Moment hierarchy for the spin-1 Heisenberg model on the star lattice, J = (1, 0.3)

Spins 1 sit on the infinite star lattice (3.12²). Its 2D cell has six sites (A1 to A6), and A6(0,−1) is A6 shifted by (0,−1) cells. Each cell's nine bonds form two symmetry classes:
class 1, J₁ = 1: A1–A2, A1–A3, A2–A3, A4–A5, A4–A6, A5–A6 (making triangles)
class 2, J₂ = 0.3: A1–A6(0,−1), A2–A4, A3–A5(−1,0) (making dimers)
H = Σ J Sᵢ·Sⱼ counts each bond once, with ħ = 1. Bound the ground-state energy per site, e.

Bounds and proved ranges are rounded outwards (lower ends down, upper ends up), and a tiny safety margin can shift even round values. Gaps and percentages come from the printed numbers.

Let c₁, c₂ be the means of ⟨S·S⟩ over each class. Then e = c₁ + 0.15 c₂. Adding angular momenta shows 2c₁ + c₂ ≥ −4 on a three-arm star (A1, A2, A3, A6(0,−1)) and 3c₁ ≥ −3 on a triangle (A1, A2, A3). Multiplying by 0.15 and 7/30 and summing gives e ≥ −1.3000.

Any state bounds e from above. These repeat a unit along the given cell vectors, perhaps with commuting or disjoint gates on top, so that interval arithmetic can evaluate them on the infinite lattice.
optimized unit | repeated by | e ≤
six unentangled spins | (1,0) (0,1) | −0.65 + 10⁻⁶
six spins with 9 commuting gates exp(−iθSᶻSᶻ), one a bond, in local axes | (1,0) (0,1) | −0.8663
two 9-site clusters | (1,0) (1,−3) | −1.0140
two 6-site clusters joined by four 3-site gates | (1,0) (1,−2) | −1.0242

The matrix ⟨P†Q⟩ over any list of operators is positive semidefinite in every state. A ground state averaged over symmetries keeps its energy, so entries can be equated under translations and 12 point operations, and many vanish or coincide by spin symmetries and time reversal. Optimizing over the remaining entries, or moments, is a semidefinite program, whose dual certificate is verified in interval arithmetic. The list is centred on A1, with 1 included, and reach is the sum of an operator's sites' distances from the centre, in bonds. For example, with A1, A2, A6(0,−1) as sites 0 to 2, the matrix's real part, summed over components, includes
P \ Q | S₀ | S₁ | S₂ | iS₀×S₁ | iS₀×S₂
S₀ | 2 | c₁ | c₂ | −c₁ | −c₂
S₁ | c₁ | 2 | ⟨S₁·S₂⟩ | c₁ | 0
S₂ | c₂ | ⟨S₁·S₂⟩ | 2 | 0 | c₂
iS₀×S₁ | −c₁ | c₁ | 0 | 4 − c₁ − ⟨(S₀·S₁)²⟩ | 2⟨S₁·S₂⟩ − Re⟨(S₀·S₁)(S₀·S₂)⟩
iS₀×S₂ | −c₂ | 0 | c₂ | 2⟨S₁·S₂⟩ − Re⟨(S₀·S₁)(S₀·S₂)⟩ | 4 − c₂ − ⟨(S₀·S₂)²⟩

rung | operators added (how many) | moments | e ≥ | relative gap to −1.0242 | uncertified c₁, c₂ | seconds
1 | Sᵢ to reach 1 (4) | 3 | −1.3001 | 27% | −1.00, −2.00 | <0.1
2 | Sᵢ to reach 8 (81) | 99 | −1.3001 | 27% | −1.00, −2.00 | <0.1
3 | Sᵢ·Sⱼ on bonds to reach 12 (64) | 208 | −1.3001 | 27% | −1.00, −2.00 | 0.1
4 | Sᵢ×Sⱼ on bonds to reach 14 (85) | 491 | −1.0696 | 4.4% | −0.94, −0.85 | 0.6
5 | rank-2 SᵢSⱼ on bonds to reach 12 (64) | 491 | −1.0696 | 4.4% | −0.94, −0.85 | 0.8
6 | products of spins two steps apart to reach 5 (48) | 928 | −1.0647 | 4.0% | −0.94, −0.85 | 2
7 | three-spin products to reach 5 (40) | 1363 | −1.0411 | 1.7% | −0.94, −0.64 | 3
8 | Sᵢ·Sⱼ on bonds to reach 16 (110); Sᵢ×Sⱼ on bonds to reach 16 (110); rank-2 SᵢSⱼ on bonds to reach 16 (110); products of spins two steps apart to reach 14 (354); three-spin products to reach 15 (280) | 5533 | −1.0406 | 1.6% | −0.95, −0.63 | 110
Rank 2 is the symmetric traceless part of the tensor product, and pairs two steps apart get all three products. Three-spin products live on connected triples, as Sᵢ(Sⱼ·Sₖ) and Sᵢ·(Sⱼ×Sₖ).

Starting from rung 7's −1.0411, each group of operators is either dropped or extended by one shell, and the extensions' gains were used to choose rung 8:
operators | e ≥ if dropped | next reach (how many) | moments | e ≥ if extended
Sᵢ | −1.0535 | not run | – | –
Sᵢ·Sⱼ on bonds | −1.0441 | 13 (80) | 1415 | −1.0411
Sᵢ×Sⱼ on bonds | −1.0527 | 15 (104) | 1480 | −1.0410
rank-2 SᵢSⱼ on bonds | −1.0411 | 13 (80) | 1415 | −1.0411
products of spins two steps apart | −1.0434 | 6 (72) | 1502 | −1.0410
three-spin products | −1.0647 | 6 (64) | 1596 | −1.0409
Dropping three-spin products costs most, 0.0236 or 140% of that rung's gap. Adding Sᵢ×Sⱼ on bonds gained 0.2305 at first, but only 0.0116 of that is lost by dropping them now.

Rung 8 raises the −1.3000 worked out above to −1.0406, with a separate certificate that isn't printed. So −1.0406 ≤ e ≤ −1.0242, which is 0.3742 to 0.3906 below the unentangled state's −0.65. Diagonalizing 12 sites with periods (1,0) (1,−2) gives an uncertified −1.0384. Minimizing and maximizing a mean under rung 7 and e ≤ −1.0242 bounds it too.
symmetry-averaged mean | rung 8, uncertified | best trial state | proved range
c₁ | −0.946 | −0.978 | −0.993 to −0.867
c₂ | −0.630 | −0.307 | −1.045 to −0.210
S·S on A1–A4 (2 steps) | 0.256 | not run | 0.096 to 0.397
S·S on A1–A5 (3 steps) | −0.129 | not run | −0.679 to 0.409
S·S on A1–A2(0,−1) (3 steps) | −0.183 | not run | −0.479 to 0.316
S·S on A1–A2(−1,0) (4 steps) | 0.103 | not run | −0.379 to 0.642
S·S on A1–A1(0,1) (4 steps) | 0.077 | not run | not run

At other values of J₂, rung 7 and a state with commuting gates, its repeating unit and angles chosen afresh for each row, give these bounds, beside the rung's uncertified means:
J₂ | e ≥ | e ≤ | relative gap | c₁ | c₂ | S·S on A1–A4
−0.3 | −1.0309 | −0.8539 | 21% | −0.97 | 0.41 | −0.22
−0.1 | −1.0034 | −0.7841 | 28% | −1.00 | 0.14 | −0.07
0.1 | −1.0037 | −0.7854 | 28% | −1.00 | −0.15 | 0.07
0.5 | −1.1288 | −0.9646 | 17% | −0.86 | −1.07 | 0.38
0.7 | −1.2479 | −1.0775 | 16% | −0.79 | −1.30 | 0.43
1.1 | −1.5353 | −1.3345 | 15% | −0.69 | −1.55 | 0.44